A moment hierarchy for spins 1 on a 12-site fragment of the face-centred cubic lattice

All 12 sites have spin s = 1. H = Σ J Sᵢ·Sⱼ over 25 bonds:
J = 1 on the path 4–5–…–9, 1–3, 1–5, 2–3, 2–4, 2–6, 3–5, 3–6, 3–7, 4–6, 5–7, 6–8, 6–10, 7–9, 7–10, 7–11, 8–10, 8–12, 9–11, 10–11, 10–12
It has 531,441 states and 8 site symmetries. Enclose its ground-state energy E₀.

Bounds are rounded outwards (lower ones down, upper ones up). Gaps and percentages come from the printed bounds.

Luttinger–Tisza. As a matrix, J + diag(μ) ⪰ 0 for μ = 1.6 on {1,12}, 1.61 on {2,4,9,11}, 2.66 on {3,5,8,10} and 2.36 on {6,7}. Then H + ½Σ μSᵢ² is a sum of squares, and E₀ ≥ −½Σ μ s(s+1) = −½(2×1.6×2 + 4×1.61×2 + 4×2.66×2 + 2×2.36×2) ≥ −25.000. With s² instead, unentangled states have ⟨H⟩ ≥ −12.500.

Or split H into solvable pieces and their symmetry images, and add up the minima. S(A) sums the spins on the sites A:
  (1/6) S₃·S(1,2,6,7) ≥ −(1/6)×1×(4 + 1) = −5/6; likewise S₅·S(1,4,6,7), S₈·S(6,7,9,12) and S₁₀·S(6,7,11,12)
  (1/3) S₃·S(1,2,7) ≥ −(1/3)×1×(3 + 1) = −4/3; likewise S₅·S(1,4,7), S₈·S(6,9,12) and S₁₀·S(6,11,12)
  (1/4) S(3,5,6,7)² ≥ 0; likewise S(6,7,8,10)²
  (1/4) S(1,3,5)² ≥ 0; likewise S(8,10,12)²
  (1/6) S₂·S(3,4) ≥ −(1/6)×1×(2 + 1) = −1/2; likewise S₄·S(2,5), S₉·S(8,11) and S₁₁·S(9,10)
  (1/6) S(2,3,6)² ≥ 0; likewise S(4,5,6)², S(7,8,9)² and S(7,10,11)²
  (1/3) S(2,4,6)² ≥ 0; likewise S(7,9,11)²
Pairs in several pieces get their full J: 1/2 + 1/3 + 1/6 = 1 on 1–3, 3–6, 3–7; 2×1/3 + 2×1/6 = 1 on 2–3; 2/3 + 2×1/6 = 1 on 2–4; 2/3 + 1/3 = 1 on 2–6; 2×1/2 = 1 on 3–5, 6–7 (and pairs equivalent by symmetry). Subtract the squares' s(s+1) terms, (15/2)×2 = 15. So E₀ ≥ −4×5/6 − 4×4/3 − 4×1/2 − 15 = −77/3. Luttinger–Tisza's optimum would make (1/6) S₃·S(1,2,6,7) ≈ −0.98, below its minimum.

From above, couple spins of sizes a and b to c (a ⊗ b → c), step by step. In a coupled state Sᵢ acts as gᵢS(A) (projection theorem), with g = 1 at first. Joining A to B adds the energy K times the product S(A)·S(B), where K = Σ J gᵢgⱼ over the bonds between them:
  Align S(1,6,7) to 3: g = 1/3, inner bonds 1×1 = 1.
  Align S(3,8,10) to 3: g = 1/3, inner bonds 1×1 = 1.
  S₉ with S₁₁, 1 ⊗ 1 → 0: product (0 − 2 − 2)/2 = −2, K = 1, energy −2.
  S₂ with S₄, 1 ⊗ 1 → 0: product (0 − 2 − 2)/2 = −2, K = 1, energy −2.
  S(3,8,10) with S₁₂, 3 ⊗ 1 → 2: product (6 − 12 − 2)/2 = −4, K = 2×1×(1/3) = 2/3, energy −8/3; g scales by (12 − 4)/6 = 4/3 and −1/3.
  S(1,6,7) with S₅, 3 ⊗ 1 → 2: product (6 − 12 − 2)/2 = −4, K = 3×1×(1/3) = 1, energy −4; g scales by (12 − 4)/6 = 4/3 and −1/3.
  S(1,5,6,7) with S(3,8,10,12), 2 ⊗ 2 → 0: product (0 − 6 − 6)/2 = −6, K = 7×1×(4/9)×(4/9) + 1×(−1/3)×(4/9) = 100/81, energy −200/27.
So E₀ ≤ 2×1 − 2×2 − 8/3 − 4 − 200/27 = −434/27, with S = 0.

Matrix-product states of spin 0 keeping 10, 30 and 73 multiplets (0.7 s) certify E₀ ≤ −16.769, −17.747 and −17.747. From below, minimize ⟨H⟩ over moments that obey ⟨O†O⟩ ≥ 0 for O in a growing span of operators, and two commutator conditions that any ground state meets. Quadratics are Sᵢ·Sⱼ, Sᵢ×Sⱼ and the symmetric traceless tensors SᵢᵃSⱼᵇ (also with i = j). Gaps are relative to the best trial energy, −17.747:
  the identity and the 12 spins, which is Luttinger–Tisza with the best μ (19 moments, <0.1 s): E₀ ≥ −24.942, gap 41%
  + quadratics on the 25 bonds (211 moments, 0.1 s): E₀ ≥ −18.705, gap 5.4%
  + quadratics on 53 pairs within distance 2 (410 moments, 0.4 s): E₀ ≥ −18.259, gap 2.9%
  + quadratics on all 66 pairs (441 moments, 0.5 s): E₀ ≥ −18.198, gap 2.5%
  + ⟨[H, Sᵢ·Sⱼ×Sₖ]⟩ = 0 (441 moments, 0.4 s): E₀ ≥ −18.172, gap 2.4%
  + ⟨[O†, [H, O]]⟩ ≥ 0 (441 moments, 2 s): E₀ ≥ −18.078, gap 1.9%
  + Sᵢ(Sⱼ·Sₖ) and Sᵢ·Sⱼ×Sₖ on connected sites (2659 moments, 10 s): E₀ ≥ −17.803, gap 0.32%
So −1.4836 ≤ E₀/12 ≤ −1.4789. Entanglement gains at least −12.5 + 17.747 = 5.247, and the enclosure's width, 0.056, is 1.1% of that.

The quadratics gain 6.744 in reaching −18.198. That bound falls to −18.895 (10% of the gain lost) without Sᵢ·Sⱼ, falls to −21.867 (54% of the gain lost) without Sᵢ×Sⱼ and falls to −18.231 (under 1% of the gain lost) without the tensors.

Uncertified mean ⟨Sᵢ·Sⱼ⟩ in the last relaxation (trial state in brackets), for 33 of the 66 pairs:
  distance 1: −1.244 (−1.267) on 4 pairs like 1–3, −0.590 (−0.514) on 4 pairs like 2–3, −1.651 (−1.709) on 2 pairs like 2–4, −0.219 (−0.197) on 4 pairs like 2–6, 0.452 (0.519) on 2 pairs like 3–5, −1.008 (−1.074) on 4 pairs like 3–6, −1.008 (−1.026) on 4 pairs like 3–7
  distance 2: −0.119 (−0.157) on 4 pairs like 1–2
  distance 3: −0.728 (−0.773) on 4 pairs like 1–8
  distance 4: 0.756 (0.788) on 1–12
The pieces' gap of 45% arises as the trial state's unrounded correlations give (1/6) S₃·S(1,2,6,7) ≈ −0.65 against −5/6, (1/3) S₃·S(1,2,7) ≈ −0.94 against −4/3, 0.25 S(3,5,6,7)² ≈ 0.63 against 0, 0.25 S(1,3,5)² ≈ 0.49 against 0, (1/6) S₂·S(3,4) ≈ −0.37 against −0.5, (1/6) S(2,3,6)² ≈ 0.41 against 0 and (1/3) S(2,4,6)² ≈ 0.60 against 0.

With ⟨H⟩ at most the trial energy, quadratics and commutators certify that in any ground state ⟨Sᵢ·Sⱼ⟩, averaged over the 2 pairs like 3–5, is in [−0.314, 0.759], which leaves its sign open. Likewise S(S+1) ≤ 3.1, so the total spin is at most 1.